The 6gδ level of LiH³⁺ at R = 10 bohr

An electron in ℝ³ has H = −½Δ − 3/r_A − 1/r_B in atomic units, with A and B fixed 10 apart. In ξ = (r_A+r_B)/10 and η = (r_B−r_A)/10, 6gδ has axial angular momentum m = 2, one node in ξ and 2 nodes in η. We enclose the 6gδ eigenvalue E.

Bounds are rounded outwards (lower ones down, upper ones up). Gaps and percentages come from the printed numbers, unless stated otherwise.

At R = 0 the level is the 6g state of charge 4, at −2/9. 4dδ, 5fδ and 6gδ never cross, so at large R they end at −9/32 (n = 4 on A), −9/50 (n = 5 on A) and −1/8 (n = 6 on A), 6gδ with parabolic numbers n₁ = 1, n₂ = 2.

With E = −(1/50)p², 2r_Ar_B(H−E) splits into
X = −∂(ξ²−1)∂ + 4/(ξ²−1) + p²(ξ²−1) − 40ξ on ξ > 1 and Y = −∂(1−η²)∂ + 4/(1−η²) + p²(1−η²) − 20η on |η| < 1.
Let α be X's second eigenvalue, and β Y's third. Both grow with p, and they cancel at the p of 6gδ. So any p and λ with α ≥ λ ≥ −β prove E ≥ −(1/50)p², and the reverse inequalities prove the reverse.

For a lower bound take p = 3.27 and λ = −27.5, and put ν = 40/2p = 2000/327 and x = 6.54(ξ−1). Expand in Laguerre functions, f = x e^(−x/2) Σ cₖLₖ⁽²⁾(x), whose squared norms go as the binomials C(k+2,2). X is the diagonal 13.08(k+3/2) − ν(ν−1) − 40, plus D†D with D = x d/dx + x/2 − 1673/327, minus 13.08/(x+13.08). D†D is a sum of squares that link neighbouring k. The last term is −1 plus more squares, since f²x/(x+13.08) is the minimum of (f−d)² + xd²/13.08 over a second series d with coefficients dₖ. Dropping the squares that reach k ≥ 4 can only lower X + 27.5. It leaves a diagonal tail ≥ 27.1 and this form, exact in the proof and rounded here:
−25.17c₀² − 36.28c₁² + 5.929c₂² + 140.7c₃² + (4.116c₀ + 3c₁)² + 3(3.116c₁ + 4c₂)² + 6(2.116c₂ + 5c₃)² + (c₀ − d₀)² + 3(c₁ − d₁)² + 6(c₂ − d₂)² + 10(c₃ − d₃)² + 0.2294(d₀ − d₁)² + 0.9174(d₁ − d₂)² + 2.294(d₂ − d₃)².
Gaussian elimination, here and below on the exact form, gives the pivots 1.23 (d₀), −8.04 (c₀), 4.11 (d₁), 21.2 (c₁), 8.98 (d₂), 18.3 (c₂), 11.6 (d₃), 78.0 (c₃). Each negative one counts an eigenvalue under λ, and with one negative pivot, α ≥ −27.5.

On series Σ (2l+1)uₗPₗ⁽²⁾(η) of associated Legendre functions, Y − 27.5 has the form Σ C(l+2,4)[(2l+1)(l²+l−47.5)uₗ² + 20(l+3)(uₗ−uₗ₊₁)² + 10.6929(l+3)(l+4)(uₗ−uₗ₊₂)²/(2l+3)]. Dropping the squares that reach l ≥ 10 leaves a tail ≥ 62.5 and this symmetric 8×8 band matrix:
l | diagonal | to l+1 | to l+2 | pivot
2 | −61.67 | −100 | −45.83 | −61.7
3 | −293.0 | −600 | −249.5 | −131
4 | −150.1 | −2100 | −816.5 | 1996
5 | 3285 | −5600 | −2073 | 3157
6 | 18503 | −12600 | −4491 | 6577
7 | 64656 | −25200 | −8718 | 21541
8 | 163356 | −46200 | – | 98392
9 | 321393 | – | – | 280074
With 2 negative pivots, β ≥ 27.5 and E ≥ −(1/50)(3.27)² ≥ −0.2139.

For an upper bound keep every square, but set the coefficients with k ≥ 4 or l ≥ 10 to zero, which can only raise α and β. At p = 3.25, λ = −27.6 and ν = 80/13, X + 27.6 gives
−25.62c₀² − 37.85c₁² + 2.304c₂² + 133.8c₃² + (4.154c₀ + 3c₁)² + 3(3.154c₁ + 4c₂)² + 6(2.154c₂ + 5c₃)² + 10(1.154c₃)² + (c₀ − d₀)² + 3(c₁ − d₁)² + 6(c₂ − d₂)² + 10(c₃ − d₃)² + 0.2308(d₀ − d₁)² + 0.9231(d₁ − d₂)² + 2.308(d₂ − d₃)² + 4.615d₃²,
with pivots 1.23 (d₀), −8.17 (c₀), 4.11 (d₁), 20.4 (c₁), 9.00 (d₂), 11.4 (c₂), 16.2 (d₃), −58.9 (c₃), so α < −27.6. Y − 27.6 gives Σ C(l+2,4)[(2l+1)(l²+l−47.6)uₗ² + 20(l+3)(uₗ−uₗ₊₁)² + 10.5625(l+3)(l+4)(uₗ−uₗ₊₂)²/(2l+3)]:
l | diagonal | to l+1 | to l+2 | pivot
2 | −62.73 | −100 | −45.27 | −62.7
3 | −299.5 | −600 | −246.5 | −140
4 | −174.1 | −2100 | −806.6 | 1847
5 | 3218 | −5600 | −2048 | 2908
6 | 18347 | −12600 | −4436 | 5150
7 | 64335 | −25200 | −8612 | 7411
8 | 178354 | −46200 | – | −38806
9 | 425753 | – | – | 635782
With 3 negative pivots, β < 27.6 and E < −0.2112.

Keeping N Laguerre and L Legendre terms, and tuning p, gives these bounds on E. The spreads are the distances between the two bounds on α, and on β, at the true p.
N | L | α spread | β spread | lower | upper | gap/(−E) | time
0 | 0 | – | – | −0.541 | none | – | 7 ms
3 | 4 | 1 | 8 | −0.252 | −0.198 | 25% | 10 ms
4 | 6 | 0.03 | 1 | −0.2183 | −0.2113 | 3.3% | 10 ms
4 | 8 | 0.03 | 0.01 | −0.21204 | −0.21183 | 0.099% | 10 ms
5 | 10 | 5×10⁻⁶ | 3×10⁻⁵ | −0.21189617 | −0.21189596 | 9.9×10⁻⁵% | 10 ms
6 | 12 | 2×10⁻⁸ | 3×10⁻⁸ | −0.21189598642 | −0.21189598612 | 1.4×10⁻⁷% | 20 ms
The first row, with no squares, solves 10p + 20/p − 400/p² = 41. With long cuts but one whole group of squares omitted, the bound is −0.351 without 20(1−η) (66% too low), −0.264 without D†D (25% too low), −0.263 without p²(1−η²) (24% too low) and −0.2134 without the differences of the dₖ (0.71% too low).

Uncertified, the eigenfunctions of X and Y for 6gδ have ⟨ξ⟩ = 1.936, ⟨ξ²⟩ = 4.281, ⟨η⟩ = −0.050 and ⟨η²⟩ = 0.313. So ⟨1/r_A⟩ = (1/5)(1.936 − 0.050)/(4.281 − 0.313) = 0.0951, ⟨1/r_B⟩ = (1/5)(1.936 + 0.050)/(4.281 − 0.313) = 0.100. Their unrounded values give ⟨−½Δ⟩ = 0.173 and, by the virial theorem, dE/dR = 0.0038.

Changing the number of η nodes from 2, cuts that reach a gap of 0.01% before rounding give:
level | ξ, η nodes | p | N | L | E
4dδ | 1, 0 | 4.2 | 4 | 8 | [−0.36027, −0.36025]
5fδ | 1, 1 | 3.6 | 4 | 9 | [−0.26415, −0.26414]
6gδ | 1, 2 | 3.3 | 5 | 9 | [−0.21190, −0.21189]
7hδ | 1, 3 | 2.9 | 5 | 10 | [−0.16854, −0.16852]
8iδ | 1, 4 | 2.6 | 6 | 10 | [−0.13048, −0.13047]